A moment bootstrap for the ionic Hubbard model on a chain with four-rings and four sites per cell at n = 1

Spin-½ electrons move on an infinite one-dimensional lattice with sites A, B, C and D in each cell. Each cell's bonds, with the far end's cell offset in brackets, are of three types:
  α: A–D
  β: B–D, C–D
  γ: A–D(1), D–A(1)
Coordination numbers are 3 for A, 1 for B and C, and 5 for D.

  H = −Σ_bonds t T_ij + Σ_sites [(U/2) q_i² + ε q_i],

with T_ij = Σ_σ (c†_iσ c_jσ + h.c.) and q_i = n_i − 1. Here t = 1 and U = 2; ε = −1 on A, B and C; ε = 1 on D. There is n = 1 electron per site, and e is the ground-state energy per site. Which families of operators raise the lower bound on e most?

Bounds on e are rounded outwards (lower ones down, upper ones up). Gaps and percentages come from the rounded bounds.

For any operators O_a, the matrix ⟨O_a† O_b⟩ is positive semidefinite. The expectation values (moments) of a ground state averaged over the symmetries of H obey this. So the least energy of all symmetric moments that do, and that have the given density, is a lower bound, which a sum of squares certifies. Sites are named by position, so B1 is site B of cell 1. The equations of motion
  [c↑(A1), H] = −[c↑(D0) + c↑(A1) + c↑(D1) + c↑(D2)] + 2(n↓(A1) − ½) c↑(A1),
  [c↑(B0), H] = −[c↑(B0) + c↑(D0)] + 2(n↓(B0) − ½) c↑(B0),
  [c↑(D1), H] = −[c↑(A0) + c↑(A1) + c↑(B1) + c↑(C1) + c↑(A2)] + c↑(D1) + 2(n↓(D1) − ½) c↑(D1)
suggest which O to try.

Positive density matrices on single bonds, kept throughout, give e ≥ −2.0503. At that optimum the amplitudes g = ⟨c†_i↑ c_j↑⟩ around site D have Σg² = 3 × 0.4908² + 2 × 0.4827² ≈ 1.189, above Pauli's limit ⟨n↑⟩(1 − ⟨n↑⟩) = 0.488 × 0.512 ≈ 0.250. Operators are taken from windows: those of radius 0 to 2, counted in bonds, around the site D0 hold 1, 6 and 10 sites. Taking as O every c_i and c†_i in the largest window gives −1.0884. That optimum has Σg² = 3 × 0.229² + 2 × 0.209² ≈ 0.245. The site is empty, spin up, spin down or doubly occupied with probabilities 0.149, 0.4215, 0.4215 and 0.008, for which Cauchy–Schwarz allows 0.4215(√0.149 + √0.008)² ≈ 0.095, so no state has these moments. Adding b_iσ = (2n_i,−σ − 1)c_iσ gives −0.9586. With windows of radius 0, 1 and 2 this bound is −2.0503, −0.9821 and −0.9586.

Upper bounds come from trial states. Uncorrelated sites, filled at random so as to minimize just the on-site terms, have energy 0. A Hartree–Fock state (local spins up to 0.39, a net spin of 0.25 per site) gives e ≤ −0.8419. Matrix-product states of bond dimension 16, 40 and 100 give e ≤ −0.8433, −0.8553 and −0.8569, the last with Sᶻ = 1 per cell. A gap is the distance from a lower bound to −0.8569, relative to the energy 0.8569 gained over the uncorrelated sites.

Each round now tries every remaining family and keeps the best. One-site operators fill the window of radius 2, and the others that of radius 1, which has 5 bonds. Here a pair i, j is a bond; a triple i, j, k is any three connected sites; l is two bonds from i; S is the spin. Adjoints and all spin components are included. The 3-site ρ is the density matrix of the sites A0 B0 D0 and A0 D0 A1. A ground state also has ⟨[H, O]⟩ = 0, which is tried for number-conserving O of low degree whose equation needs no new moments. Trials above a size limit were skipped. Each entry is the rise of the rounded lower bound, in percent of the distance 0.1017 from −0.9586 to the upper bound, and 0 stands for anything under 0.05.
family | new moments at first | round 1 | round 2 | round 3 | round 4 | round 5 | round 6
{n_i, n_i², S_i, c†_i c_j} | 121 | 0.8 | 0 | 0 | 0.3 | 0.1 | 0
{c_i c_i, c_i c_j} | 39 | 0 | 0 | 0 | 0 | 0.1 | 0.1
q_i c_j | 83 | 7.5 | 8.4 | 0.1 | 0.5 | 0.9 | kept
S_i c_j | 83 | 25.5 | 13.6 | kept | kept | kept | kept
c†_i c_j c_j | 80 | 3.3 | 1.2 | 0.2 | 0.4 | 0.7 | 0.7
S_i S_j | 10 | 0.2 | 0 | 0 | 0 | 0 | 0
q_i q_j | 10 | 0 | 0 | 0 | 0 | 0 | 0
S_i b_j | 83 | 10.9 | 8.7 | 0.4 | 0.7 | 0.7 | not tried
c†_i c_j c_k | 502 | 8.7 | 4.8 | 1.6 | 1.8 | kept | kept
c†_i c_l | 57 | 0 | 0 | 0 | 0 | 0 | 0
q_i c_l | 128 | 4.4 | 1.5 | 0.9 | 0.4 | 0.5 | not tried
S_i c_l | 139 | 29.3 | kept | kept | kept | kept | kept
3-site ρ | 147 | 0.7 | 0.1 | 0.1 | 0.6 | 0.3 | 0.2
⟨[H, O]⟩ = 0 | 0 | 14.3 | 8.1 | 11.2 | kept | kept | kept
Most of what S_i b_j offered in round 2 is also supplied by S_i c_j.

In the ladder each row adds to those above it. The last columns are some uncertified means at one optimum. Sums and limits use their unrounded values.
added | moments | largest matrix | seconds for this solve alone | lower bound | gap | T_ij on α | T_ij on β | T_ij on γ | S_i·S_j on α | S_i·S_j on γ | Σg² | its Cauchy–Schwarz limit
bonds only | 36 | 4 | <0.1 | −2.0503 | 139% | 1.963 | 1.931 | 1.963 | −0.446 | −0.446 | 1.189 | 0.241
c_i | 49 | 10 | <0.1 | −1.0884 | 27% | 0.916 | 0.837 | 0.916 | −0.631 | −0.631 | 0.245 | 0.095
b_i | 81 | 20 | <0.1 | −0.9586 | 12% | 0.745 | 0.900 | 0.831 | −0.248 | −0.272 | 0.222 | 0.223
S_i c_l | 220 | 40 | 0.2 | −0.9288 | 8.4% | 0.728 | 0.856 | 0.835 | −0.267 | −0.278 | 0.212 | 0.213
S_i c_j | 334 | 50 | 0.3 | −0.9150 | 6.8% | 0.737 | 0.848 | 0.847 | −0.079 | −0.099 | 0.214 | 0.221
⟨[H, O]⟩ = 0 | 334 | 50 | 0.3 | −0.9036 | 5.4% | 0.663 | 0.885 | 0.811 | −0.074 | −0.102 | 0.208 | 0.219
c†_i c_j c_k | 907 | 110 | 4 | −0.9018 | 5.2% | 0.657 | 0.885 | 0.813 | −0.072 | −0.100 | 0.207 | 0.219
q_i c_j | 938 | 120 | 4 | −0.9009 | 5.1% | 0.654 | 0.887 | 0.813 | −0.070 | −0.100 | 0.208 | 0.220
c†_i c_j c_j | 969 | 130 | 5 | −0.9002 | 5.1% | 0.651 | 0.887 | 0.813 | −0.072 | −0.102 | 0.207 | 0.220
A spin with five neighbours has Σ_j S_i·S_j ≥ −1.75. In the row 'S_i c_l', site D holds a spin with probability 0.552, which allows −0.966, yet the sum is −1.542. The later rows respect this to 0.01 at that site.

From the bound −0.9002 after round 6, leaving out c_i costs 0.0428; b_i costs 0.0276; ⟨[H, O]⟩ = 0 costs 0.0114; S_i c_l costs 0.0069; S_i c_j costs 0.0037; c†_i c_j c_k costs 0.0021; q_i c_j costs 0.0009; c†_i c_j c_j costs 0.0007.

The gap 0.0433 of the best bound splits among the terms of H by the difference of their uncertified means:
term | coefficient per site | mean in the bound | in the best trial state | part of the gap
q_i² on A | 0.25 | 0.279 | 0.290 | 0.003
q_i on A | −0.25 | 0.164 | 0.128 | 0.009
q_i² on B and C | 0.5 | 0.158 | 0.185 | 0.014
q_i on B and C | −0.5 | 0.074 | 0.099 | −0.013
q_i² on D | 0.25 | 0.482 | 0.491 | 0.002
q_i on D | 0.25 | −0.313 | −0.326 | −0.003
T_ij on α bonds | −0.25 | 0.651 | 0.635 | 0.004
T_ij on β bonds | −0.5 | 0.887 | 0.910 | −0.012
T_ij on γ bonds | −0.5 | 0.813 | 0.735 | 0.039

Result: −0.9002 ≤ e ≤ −0.8569, a gap of 5.1%. The best mean-field energy found, −0.8419, is too high by 0.0150 to 0.0583.